Free energy of the three-state Potts antiferromagnet in a field on the stacked kagome lattice

The infinite stacked kagome lattice has sites A, B and C in each cell (x,y,z). The bonds are A–A(0,0,1), A–B, A–B(−1,0,0), A–C, A–C(0,−1,0), B–B(0,0,1), B–C, B–C(1,−1,0), C–C(0,0,1) and their translates, where a bare letter means cell 0. Each site has a colour a, b or c. δᵢⱼ is 1 for equal colours, uᵢ is 1 for colour a, and both are otherwise 0. The Boltzmann weight has a factor (3/5)^δᵢⱼ for each bond and 2^uᵢ for each site. Z sums these weights on a box of N sites with free boundaries. Bound p = lim (ln Z)/N, which is −βf per site.

Bounds are rounded outwards (lower ones down, upper ones up). Gaps and percentages come from the printed numbers.

Give the states a, b, c independent probabilities (7/17, 5/17, 5/17) on every site. By Gibbs–Bogoliubov, p is at least any state's entropy plus its mean log weight, here 1.0852 + 1.0277 ln(3/5) + (7/17) ln 2, so p ≥ 0.8456.

Order the sites by z, then y, then x, then letter, and write the weight as a product of one factor W per site, which depends on that site and on a few earlier ones, its shield. Summing over the last site turns its W into a number R(shield), and so on backwards, so each site multiplies Z by between min R and max R. Moving a positive factor from some sites in one W to their translates in another leaves p unchanged, and can make R more even. Each site is numbered 0, and its shield 1, 2, … is the first k of its list.
A: B(−1,0,0), C(0,−1,0), A(0,0,−1), C(1,−1,0), C(0,0,−1), B(0,0,−1), A(0,1,−1), B(−1,1,−1)
B: A, C(1,−1,0), B(0,0,−1), C(0,0,−1), A(1,0,−1), C(2,−1,0), A(0,1,−1), C(1,0,−1)
C: B, A, C(0,0,−1), A(0,1,−1), B(−1,1,−1), C(−1,0,0), C(0,1,−1), B(0,1,−1)
Shield states are listed up to exchanging b and c.

With nothing moved, only the sites that interact with site 0 matter.
A: W = (3/5)^(δ₀₁ + δ₀₂ + δ₀₃) · 2^u₀, so R(aaa) = 54/125 + 2 = 304/125, R(aab) = R(aba) = R(baa) = 18/25 + 3/5 + 1 = 58/25, R(abb) = R(bab) = R(bba) = 6/5 + 9/25 + 1 = 64/25, R(abc) = R(bac) = R(bca) = 6/5 + 2×3/5 = 12/5, R(bbb) = 2 + 27/125 + 1 = 402/125, R(bbc) = R(bcb) = R(bcc) = 2 + 9/25 + 3/5 = 74/25.
B: W = (3/5)^(δ₀₁ + δ₀₂ + δ₀₃) · 2^u₀, so R(aaa) = 54/125 + 2 = 304/125, R(aab) = R(aba) = R(baa) = 18/25 + 3/5 + 1 = 58/25, R(abb) = R(bab) = R(bba) = 6/5 + 9/25 + 1 = 64/25, R(abc) = R(bac) = R(bca) = 6/5 + 2×3/5 = 12/5, R(bbb) = 2 + 27/125 + 1 = 402/125, R(bbc) = R(bcb) = R(bcc) = 2 + 9/25 + 3/5 = 74/25.
C: W = (3/5)^(δ₀₁ + δ₀₂ + δ₀₃) · 2^u₀, so R(aaa) = 54/125 + 2 = 304/125, R(aab) = R(aba) = R(baa) = 18/25 + 3/5 + 1 = 58/25, R(abb) = R(bab) = R(bba) = 6/5 + 9/25 + 1 = 64/25, R(abc) = R(bac) = R(bca) = 6/5 + 2×3/5 = 12/5, R(bbb) = 2 + 27/125 + 1 = 402/125, R(bbc) = R(bcb) = R(bcc) = 2 + 9/25 + 3/5 = 74/25.
Hence 58/25 × 58/25 × 58/25 ≤ e^(3p) ≤ 402/125 × 402/125 × 402/125, and 0.841 ≤ p ≤ 1.169.

At k = 3, move factors from 1,2 of A to 0,2 of B; 1,2 of C to 0,1 of B; 2 of A to 0 of C; 1 of B to 0 of A; 3 of B to 0 of B; 2 of B to 0 of C and 2 of C to 0 of A.
A: W = (3/5)^(δ₀₁ + δ₀₂ + δ₀₃) · 2^u₀ · (10/11)^δ₁₂ · (9/8)^(−u₀ + u₂) · (13/14)^u₀, so R(aaa) = 2.410, R(aab) = 2.244, R(aba) = 2.194, R(abb) = 2.350, R(abc) = R(bca) = 2.190, R(baa) = 2.469, R(bab) = 1.114 + 0.405 + 1.125 = 2.644, R(bac) = 2.464, R(bba) = 0.9004 + 0.3273 + 0.9091 ≈ 2.137, R(bbb) = 2.606, R(bbc) = 2.373, R(bcb) = R(bcc) = 2.611.
B: W = (3/5)^(δ₀₁ + δ₀₂ + δ₀₃) · 2^u₀ · (11/10)^(−u₀ + u₃ + δ₀₁ + δ₀₂) · (14/13)^(u₁ + u₂), so R(aaa) = 0.606 + 2×1.276 = 3.158, R(aab) = 2.774, R(aba) = R(baa) = 2.819, R(abb) = R(bab) = 2.796, R(abc) = R(bac) = 1.292 + 0.711 + 0.646 = 2.649, R(bba) = 2.779, R(bbb) = 3.080, R(bbc) = 2.854, R(bca) = 2.652, R(bcb) = R(bcc) = 2.874.
C: W = (3/5)^(δ₀₁ + δ₀₂ + δ₀₃) · 2^u₀ · (10/11)^δ₁₂ · (8/9)^(u₀ − u₂) · (13/14)^u₀, so R(aaa) = 2.410, R(aab) = 2.244, R(aba) = 2.194, R(abb) = 2.350, R(abc) = R(bca) = 2.190, R(baa) = 2.469, R(bab) = 1.114 + 0.405 + 1.125 = 2.644, R(bac) = 2.464, R(bba) = 0.9004 + 0.3273 + 0.9091 ≈ 2.137, R(bbb) = 2.606, R(bbc) = 2.373, R(bcb) = R(bcc) = 2.611.
Hence, rounding outwards, 2.136 × 2.649 × 2.136 ≤ e^(3p) ≤ 2.645 × 3.158 × 2.645, and 0.830 ≤ p ≤ 1.032.

Next, arbitrary moved factors are optimized for each side separately, the lower one by a local search. The upper bound is then the Markov entropy decomposition, which replaces the entropy per site by that of a site given its shield. Gaps are relative to Δ = p − 0.8188, the gain over uniformly random states, which is 0.103 at the midpoint of the best bounds.
k | shield states | p ≥ | p ≤ | gap/Δ | time
3 | 42 | 0.871 | 0.979 | 105% | 0.1 s
4 | 123 | 0.886 | 0.960 | 72% | 0.3 s
5 | 366 | 0.904 | 0.940 | 35% | 0.4 s
6 | 1,095 | 0.911 | 0.931 | 19% | 0.9 s
7 | 3,282 | 0.912 | 0.931 | 18% | 2 s
8 | 9,843 | 0.913 | 0.930 | 17% | 10 s

Adding C(0,0,−1) for A, A(1,0,−1) for B and B(−1,1,−1) for C at k = 5 divides the gap by 2.1, while adding B(−1,1,−1) for A, C(1,0,−1) for B and B(0,1,−1) for C at k = 8 removes 11% of it. The Bethe approximation, 0.9260, is not excluded by the bounds. At k = 5, the upper bound is 1.169 with nothing moved, 1.052 with one-site factors, 0.943 with pairs and 0.940 with triples, as with all factors.

The local distribution that attains the k = 8 upper bound has, uncertified, ⟨δᵢⱼ⟩ = 0.234 and ⟨uᵢ⟩ = 0.407, against 0.343 and 0.412 in the product state. With the weight 2^(uᵢ) changed to w^(uᵢ), the bounds on p are these.
w | product state ≥ | k = 5 ≥ | k = 5 ≤
5/4 | 0.664 | 0.724 | 0.760
3/2 | 0.731 | 0.791 | 0.827
5/3 | 0.772 | 0.831 | 0.868
2 | 0.845 | 0.904 | 0.940
5/2 | 0.940 | 0.997 | 1.033
3 | 1.021 | 1.078 | 1.114
5 | 1.271 | 1.324 | 1.357